A moment hierarchy for spins 1/2 on a polyhedron of 3 triangles, 12 quadrilaterals and 3 pentagons

All 20 sites have spin s = 1/2. H = Σ J Sᵢ·Sⱼ over 36 bonds:
J = 1 on the path 1–2–…–20, 1–5, 1–11, 2–4, 3–9, 3–11, 4–7, 5–16, 6–17, 7–18, 8–19, 9–20, 10–13, 12–15, 12–16, 13–20, 14–17, 18–20
It has 1,048,576 states and 6 site symmetries. Enclose its ground-state energy E₀.

Bounds are rounded outwards (lower ones down, upper ones up). Gaps and percentages come from the printed bounds.

Luttinger–Tisza. As a matrix, J + diag(μ) ⪰ 0 for μ = 2.86 on {1,8,14}, 2.69 on {2,15,19}, 2.38 on {3,4,12,16,18,20}, 3.9 on {5,7,9,11,13,17} and 3 on {6,10}. Then H + ½Σ μSᵢ² is a sum of squares, and E₀ ≥ −½Σ μ s(s+1) = −½(3×2.86×0.75 + 3×2.69×0.75 + 6×2.38×0.75 + 6×3.9×0.75 + 2×3×0.75) ≥ −22.624. With s² instead, unentangled states have ⟨H⟩ ≥ −7.542.

Or split H into solvable pieces and their symmetry images, and add up the minima. S(A) sums the spins on the sites A:
  S₅·S(1,4,6,16) ≥ −(1/2)×(2 + 1) = −1.5 [6 images]
  0.5 S(2,3,4)² ≥ 0.5×(1/2)×(3/2) = 0.375; likewise S(12,15,16)² and S(18,19,20)²
  S₁·S₂ ≥ −(1/2)×(1/2 + 1) = −0.75; likewise S₈·S₁₉ and S₁₄·S₁₅
Subtract the squares' s(s+1) terms, 4.5×0.75 = 3.375. So E₀ ≥ −6×1.5 + 3×0.375 − 3×0.75 − 3.375 = −13.5. Luttinger–Tisza's optimum would make S₅·S(1,4,6,16) ≈ −2.9, below its minimum.

Singlets on 1–11, 2–4, 3–9, 5–16, 6–7, 8–19, 10–13, 12–15, 14–17, 18–20 give E₀ ≤ −10×0.75 = −7.5.

Matrix-product states of spin 0 keeping 10, 30, 100 and 234 multiplets (4 s) certify E₀ ≤ −11.176, −11.389, −11.401 and −11.401. From below, minimize ⟨H⟩ over moments that obey ⟨O†O⟩ ≥ 0 for O in a growing span of operators, and two commutator conditions that any ground state meets. Quadratics are Sᵢ·Sⱼ, Sᵢ×Sⱼ and the symmetric traceless tensors SᵢᵃSⱼᵇ. Gaps are relative to the best trial energy, −11.401:
  the identity and the 20 spins, which is Luttinger–Tisza with the best μ (36 moments, <0.1 s): E₀ ≥ −22.617, gap 98.4%
  + quadratics on the 36 bonds (306 moments, 0.2 s): E₀ ≥ −12.217, gap 7.2%
  + quadratics on 99 pairs within distance 2 (1626 moments, 4 s): E₀ ≥ −11.935, gap 4.7%
  + ⟨[H, Sᵢ·Sⱼ×Sₖ]⟩ = 0 on connected sites (1626 moments, 6 s): E₀ ≥ −11.915, gap 4.5%
  + ⟨[O†, [H, O]]⟩ ≥ 0 on bonds (1626 moments, 6 s): E₀ ≥ −11.868, gap 4.1%
So −0.5934 ≤ E₀/20 ≤ −0.5700. Entanglement gains at least −7.542 + 11.401 = 3.859, and the enclosure's width, 0.467, is 12% of that.

The quadratics gain 10.682 in reaching −11.935. That bound falls to −11.990 (under 1% of the gain lost) without Sᵢ·Sⱼ, falls to −12.102 (2% of the gain lost) without Sᵢ×Sⱼ and falls to −11.939 (under 1% of the gain lost) without the tensors.

Uncertified mean ⟨Sᵢ·Sⱼ⟩ in the last relaxation (trial state in brackets), for 51 of the 190 pairs:
  distance 1: −0.536 (−0.591) on 3 pairs like 1–2, −0.276 (−0.229) on 6 pairs like 1–5, −0.239 (−0.182) on 6 pairs like 2–3, −0.159 (−0.210) on 3 pairs like 3–4, −0.353 (−0.332) on 6 pairs like 3–9, −0.379 (−0.383) on 6 pairs like 3–11, −0.383 (−0.374) on 6 pairs like 5–6
  distance 2: 0.144 (0.121) on 6 pairs like 1–3
  distance 3: −0.119 (−0.093) on 6 pairs like 1–7
  distance 4: 0.131 (0.074) on 3 pairs like 1–8
The pieces' gap of 18% arises as the trial state's unrounded correlations give S₅·S(1,4,6,16) ≈ −1.32 against −1.5, 0.5 S(2,3,4)² ≈ 0.55 against 0.375 and S₁·S₂ ≈ −0.59 against −0.75.

With ⟨H⟩ at most the trial energy, quadratics and commutators certify that in any ground state ⟨Sᵢ·Sⱼ⟩, averaged over the 6 pairs like 2–3, is in [−0.426, −0.072], out of [−0.75, 0.25]. Likewise S(S+1) ≤ 5.8, so the total spin is at most 1.